Is there a gap in a qutrit chain with the moves 01 ↔ 10 and 11 ↔ 21 ↔ 22?

Each site of an infinite chain has the states |0⟩, |1⟩, |2⟩, and H = Σhᵢ, where hᵢ acts on 2 consecutive sites as P₁ + P₂ + P₃, with orthogonal projectors on
P₁: |01⟩ − |10⟩
P₂: 2|11⟩ − |21⟩ + 2|22⟩
P₃: the span of |02⟩, |12⟩
Bound Δ, the infimum of the positive spectrum over all finite defects and domain walls between zero-energy states.

Lower bounds on the levels εₘ are rounded down.

The moves conserve the count N(1) + N(2). Up to period 3, the repeating pattern on which no term acts is 0.

On 3 sites, h₁+h₂ splits the strings on which it acts into connected classes:
001 010 100: [[1,−1,0], [−1,2,−1], [0,−1,1]]/2, eigenvalues 0, 1/2, 3/2
002 (and 3 more with this spectrum): 1
011 021 022 101 110 201 210 220: [[17,−4,8,−9,0,0,0,0], [−4,20,−4,0,0,0,0,0], [8,−4,26,0,0,0,0,0], [−9,0,0,18,−9,0,0,0], [0,0,0,−9,17,0,−4,8], [0,0,0,0,0,9,−9,0], [0,0,0,0,−4,−9,11,−4], [0,0,0,0,8,0,−4,8]]/18, characteristic polynomial x(x − 1)(648x⁶ − 3888x⁵ + 8874x⁴ − 9576x³ + 4883x² − 982x + 36), eigenvalues 0, 0.0465, 0.389, 0.849, 1, …
012 102: [[3,−1], [−1,3]]/2, eigenvalues 1, 2
111 112 121 122 211 212 221 222: [[8,0,−2,4,−2,0,4,0], [0,13,0,0,0,−2,0,4], [−2,0,10,−2,0,0,0,0], [4,0,−2,13,0,0,0,0], [−2,0,0,0,5,0,−4,4], [0,−2,0,0,0,10,0,−2], [4,0,0,0,−4,0,5,−2], [0,4,0,0,4,−2,−2,8]]/9, characteristic polynomial (x − 1)²(81x³ − 207x² + 110x − 4)(81x³ − 279x² + 254x − 36), eigenvalues 0.0392, 0.173, 0.689, 1 (×2), …

Lower bounds. Let εₘ be the least nonzero level of m consecutive terms with open ends. Terms more than 1 apart commute, so their products are ≥ 0, and ‖h‖ ≤ 1. Squaring the block and adding its translates, as Knabe did, then gives Δ ≥ (mεₘ − 1)/(m − 1), which no length below makes positive. A semidefinite program also looks for a γ for which H² − γH splits into positive m-term pieces and positive distant products, so Δ ≥ γ.
m | largest matrix | εₘ ≥ | in the class of | unknowns in the program | γ | seconds
2 | 8 | 0.0392 | 111 | 4 | fails (≈ −0.92) | 0.03
3 | 31 | 0.0527 | 0011 | 74 | fails (≈ −0.0036) | 0.06
4 | 80 | 0.0513 | 00011 | – | not run | 0.03
5 | 239 | 0.0475 | 000011 | – | not run | 0.1

Upper bounds. H maps a finite defect in such patterns only to other shapes and positions of it, and any positive level among these is at least Δ (z is the Bloch phase per step, tried at ±1). A search of hundreds of defects for low levels gave this example:
- …000 1 000… only hops, in steps of 1. On it 2H = 2 − z − z⁻¹. Its rank is 0 at z = 1 but 1 at z = −1. So a band rises continuously from zero, as about 0.50 times the squared change in wave number.

Hence Δ = 0, and no block of any length could give a positive bound.